Certified correlations of a spin-(½, ½, ½, 3/2) Heisenberg strip with four sites, one square and two pentagons per cell

Each cell n ∈ ℤ has spins aₙ, bₙ, cₙ and dₙ of lengths ½, ½, ½ and 3/2 (ħ = 1), and

H = Σₙ [2 aₙ·bₙ + aₙ·dₙ + bₙ·cₙ + bₙ·bₙ₊₁ + cₙ·dₙ + dₙ·aₙ₊₁].

Bound the mean of O = aₙ·dₙ, averaged over n, in every ground state, and then other correlations.

Bounds, including those on probabilities, are rounded outwards (lower ones down, upper ones up). Widths and probabilities come from the printed bounds.

The spectrum of O runs from −1.25 to 0.75. A matrix-product state of bond dimension χ = 48 has energy at most U = −3.89 per cell. A ground state of H is a trial state for H + tΣₙO, so if that operator's energy is at least L(t), then t⟨O⟩ ≥ L(t) − U.

For t = −1, that operator is the sum of the translates of

K = 0.25 a₁·b₁ + 1.75 a₂·b₂ + b₁·c₁ + b₁·b₂ + c₁·d₁ + d₁·a₂.

The lowest sectors of K begin at −3.418 for total spin 0, −3.4931 for 1 and −3.103 for 2. So ⟨O⟩ ≤ (−3.494 + 3.89)/(−1) ≤ −0.396.

Averaged over translations, any state's density matrix on the consecutive sites b₁, c₁, d₁, a₂, b₂, c₂, d₂, a₃, b₃ (written b₁…b₃) has equal marginals on its first and last five spins. Minimizing the energy over all such matrices, at round values of t picked with hindsight from the optimization below, gives:

t | L(t) | ⟨O⟩
−1 | −3.385 | ≤ −0.505
−0.5 | −3.542 | ≤ −0.696
−0.2 | −3.7774 | ≤ −0.563
0.5 | −4.478 | ≥ −1.176
1 | −5.031 | ≥ −1.141
2 | −6.191 | ≥ −1.151

With t optimized for each side, and shown rounded, the interval closes as follows. Each row rests on separate certificates, which are not printed. At infinite t, H drops out, which leaves a bound on O alone, such as an end of its spectrum. Widths are fractions of the operator's spectral range.

best cluster tried of each length, by L(0) | L(0) | best t (lower, upper) | ⟨O⟩ | width | time
a₁…b₂ | −4.610 | ∞, −0.9335 | −1.25 to −0.436 | 41% | 0.1 s
b₁…d₂ | −4.053 | 2.7, −0.583 | −1.212 to −0.540 | 34% | 0.2 s
c₁…b₃ | −4.038 | 2.4, −0.568 | −1.208 to −0.576 | 32% | 0.3 s
b₁…b₃ | −3.964 | 1.13, −0.46 | −1.140 to −0.697 | 22% | 1 s

Without any U, b₁…b₃ allows −1.25 to 0.75; with U = −2.844 (χ = 1), −1.25 to 0.510; with U = −3.687 (χ = 2), −1.228 to −0.361; with U = −3.878 (χ = 4), −1.150 to −0.672.

The same method bounds other means. The last two columns, from the density matrix that gives L(0) and from the trial state, are uncertified.

operator | spectral range | proved on b₁…b₃ | width | at L(0) | trial state
aₙ·bₙ | 1 | −0.515 to −0.083 | 43% | −0.188 | −0.380
aₙ·dₙ | 2 | −1.140 to −0.697 | 22% | −0.968 | −0.871
bₙ·cₙ | 1 | −0.455 to −0.034 | 42% | −0.177 | −0.312
bₙ·bₙ₊₁ | 1 | −0.478 to 0.151 | 63% | −0.412 | −0.058
cₙ·dₙ | 2 | −1.248 to −0.963 | 14% | −1.177 | −1.119
dₙ·aₙ₊₁ | 2 | −1.085 to −0.510 | 29% | −0.852 | −0.770
aₙ·cₙ | 1 | 0.161 to 0.25 | 8.9% | 0.227 | 0.226
bₙ·dₙ | 2 | 0.026 to 0.710 | 34% | 0.307 | 0.557
cₙ·aₙ₊₁ | 1 | 0.083 to 0.238 | 16% | 0.183 | 0.159

These averages over n have consequences. The spins aₙ and dₙ add up to 1 with mean probability 72.3 to 94.5%. The spins cₙ and dₙ are entangled for at least some n, as −0.963 < −0.75, the limit for separable states. The spins dₙ and aₙ₊₁ add up to 1 with mean probability 63.0 to 91.8%. The sign of ⟨bₙ·bₙ₊₁⟩ stays open.